24 free fermions in a decomino

· · A · ·
· B C · ·
D E F G H
· I J · ·

A to J are unit squares. Spinless fermions fill the lowest 24 levels λₙ of the continuum −∇² in their union, which has hard walls. Bound each level and the total energy. What would spin change?

Bounds are rounded outwards (lower ones down, upper ones up). Gaps and percentages come from the printed bounds.

With area 10, the Li–Yau bound on the sum is 2π×24²/10 ≥ 361.9. Cutting the region into rectangles, and freeing each side that isn't entirely wall, lowers every level. A rectangle's levels are π² times the sum of (half-waves/length)² along x and y:

piece | size | hard on | levels/π²
A | 1×1 | left, right, top | 1 + (1/2)² = 5/4; 1 + (3/2)² = 13/4; too high: 2² + (1/2)² = 17/4
BC | 2×1 | left, right | (1/2)² + 0 = 1/4; 1 + 0 = 1; (1/2)² + 1 = 5/4; 1 + 1 = 2; (3/2)² + 0 = 9/4; (3/2)² + 1 = 13/4; too high: 2² + 0 = 4
D | 1×1 | left, bottom, top | (1/2)² + 1 = 5/4; (3/2)² + 1 = 13/4; too high: (1/2)² + 2² = 17/4
EFIJ | 2×2 | bottom | 0 + (1/4)² = 1/16; (1/2)² + (1/4)² = 5/16; 0 + (3/4)² = 9/16; (1/2)² + (3/4)² = 13/16; 1 + (1/4)² = 17/16; 0 + (5/4)² = 25/16; 1 + (3/4)² = 25/16; (1/2)² + (5/4)² = 29/16; (3/2)² + (1/4)² = 37/16; 1 + (5/4)² = 41/16; (3/2)² + (3/4)² = 45/16; 0 + (7/4)² = 49/16; too high: (1/2)² + (7/4)² = 53/16
GH | 2×1 | right, bottom, top | (1/4)² + 1 = 17/16; (3/4)² + 1 = 25/16; (5/4)² + 1 = 41/16; too high: (1/4)² + 2² = 65/16

Hard partitions raise every level:

piece | size | levels/π²
A, D | 1×1 | 1 + 1 = 2; 1 + 2² = 5; 2² + 1 = 5; too high: 2² + 2² = 8
BCEFIJ | 2×3 | (1/2)² + (1/3)² = 13/36; (1/2)² + (2/3)² = 25/36; 1 + (1/3)² = 10/9; (1/2)² + 1 = 5/4; 1 + (2/3)² = 13/9; 1 + 1 = 2; (1/2)² + (4/3)² = 73/36; (3/2)² + (1/3)² = 85/36; (3/2)² + (2/3)² = 97/36; 1 + (4/3)² = 25/9; (1/2)² + (5/3)² = 109/36; (3/2)² + 1 = 13/4; 1 + (5/3)² = 34/9; (3/2)² + (4/3)² = 145/36; 2² + (1/3)² = 37/9; (1/2)² + 2² = 17/4; 2² + (2/3)² = 40/9; 1 + 2² = 5; 2² + 1 = 5; too high: (3/2)² + (5/3)² = 181/36
GH | 2×1 | (1/2)² + 1 = 5/4; 1 + 1 = 2; (3/2)² + 1 = 13/4; (1/2)² + 2² = 17/4; 1 + 2² = 5; 2² + 1 = 5; too high: (3/2)² + 2² = 25/4

Crouzeix–Raviart levels μₙ on triangles of diameter at most h give 1/λₙ ≤ 1/μₙ + (0.1893h)² (Liu). This proves λ₂₈ ≥ 45.5, which lets the Lehmann–Goerisch method turn 27 piecewise polynomial Ritz functions into lower bounds. Level by level, there are four lower bounds and two upper ones:

n | ≥ cut | ≥ enclosing 5×4 box | ≥ Liu | ≥ Lehmann | ≤ Ritz | ≤ partitioned
1 | 0.61 | 1.01 | 2.96 | 2.9909 | 2.9910 | 3.57
2 | 2.46 | 2.19 | 6.42 | 6.4579 | 6.4580 | 6.86
3 | 3.08 | 2.86 | 7.99 | 8.0874 | 8.0875 | 10.97
4 | 5.55 | 4.04 | 10.22 | 10.3048 | 10.3050 | 12.34
5 | 8.01 | 4.16 | 11.78 | 11.8588 | 11.8589 | 12.34
6 | 9.86 | 5.94 | 12.87 | 12.9609 | 12.9610 | 14.26
7 | 10.48 | 6.02 | 14.10 | 14.2183 | 14.2184 | 19.74
8 | 10.48 | 6.93 | 15.15 | 15.2641 | 15.2642 | 19.74
9 | 12.33 | 7.13 | 16.28 | 16.3950 | 16.3951 | 19.74
10 | 12.33 | 8.78 | 19.46 | 19.6607 | 19.6608 | 19.74
11 | 12.33 | 9.10 | 19.60 | 19.7392 | 19.7393 | 20.02
12 | 15.42 | 10.26 | 20.91 | 21.1239 | 21.1240 | 23.31
13 | 15.42 | 10.48 | 24.67 | 24.9730 | 24.9732 | 26.60
14 | 15.42 | 11.44 | 25.33 | 25.6818 | 25.6820 | 27.42
15 | 17.88 | 11.86 | 26.42 | 26.7220 | 26.7222 | 29.89
16 | 19.73 | 12.33 | 28.04 | 28.4310 | 28.4313 | 32.08
17 | 22.20 | 13.42 | 28.71 | 29.0589 | 29.0593 | 32.08
18 | 22.82 | 14.82 | 32.78 | 33.2169 | 33.2179 | 37.29
19 | 25.29 | 15.42 | 32.82 | 33.3088 | 33.3097 | 39.76
20 | 25.29 | 15.81 | 35.17 | 35.8510 | 35.8527 | 40.58
21 | 27.75 | 16.18 | 37.72 | 38.3717 | 38.3745 | 41.95
22 | 30.22 | 16.67 | 38.60 | 39.2957 | 39.2990 | 41.95
23 | 32.07 | 17.00 | 38.88 | 39.7152 | 39.7189 | 43.87
24 | 32.07 | 18.97 | 41.20 | 42.0032 | 42.0115 | 49.35

Below, bracketing sums the cut and partitioned columns, and the finer Liu row and the last row sum theirs. The other rows are separate runs. Rows with a polynomial degree use Lehmann–Goerisch and Ritz, on meshes that are plain or graded towards the re-entrant corners. Liu's totals are compared with the last upper bound.

method | size | total ≥ | total ≤ | gap/upper | time
bracketing | 5 and 4 pieces | 389 | 626 | 38% | –
Liu, h = 0.35 | 444 edges | 462.5 | – | 17% | 50 ms
Liu, h = 0.088 | 7536 edges | 548.0 | – | 1.4% | 1.3 s
degree 2 | 125 functions | no bound, as Ritz value 27 is 48.76 | 595.1 | – | 10 ms
degree 3 | 307 functions | 514 | 560 | 8.2% | 40 ms
degree 3, graded | 817 functions | 536 | 558 | 3.9% | 0.1 s
degree 5, graded | 3811 functions | 555.691 | 555.716 | 0.0045% | 0.5 s

With spin ½, the 24 particles can share orbitals.

up, down | lower | upper | share of the polarized energy
23, 1 | 516.67 | 516.70 | 93%
22, 2 | 483.42 | 483.44 | 87%
21, 3 | 452.21 | 452.23 | 81%
20, 4 | 424.14 | 424.16 | 76%
19, 5 | 400.15 | 400.16 | 72%
18, 6 | 379.80 | 379.82 | 68%
17, 7 | 360.80 | 360.82 | 65%
16, 8 | 347.01 | 347.02 | 62%
15, 9 | 334.97 | 334.98 | 60%
14, 10 | 327.91 | 327.92 | 59%
13, 11 | 321.97 | 321.98 | 58%
12, 12 | 318.12 | 318.13 | 57%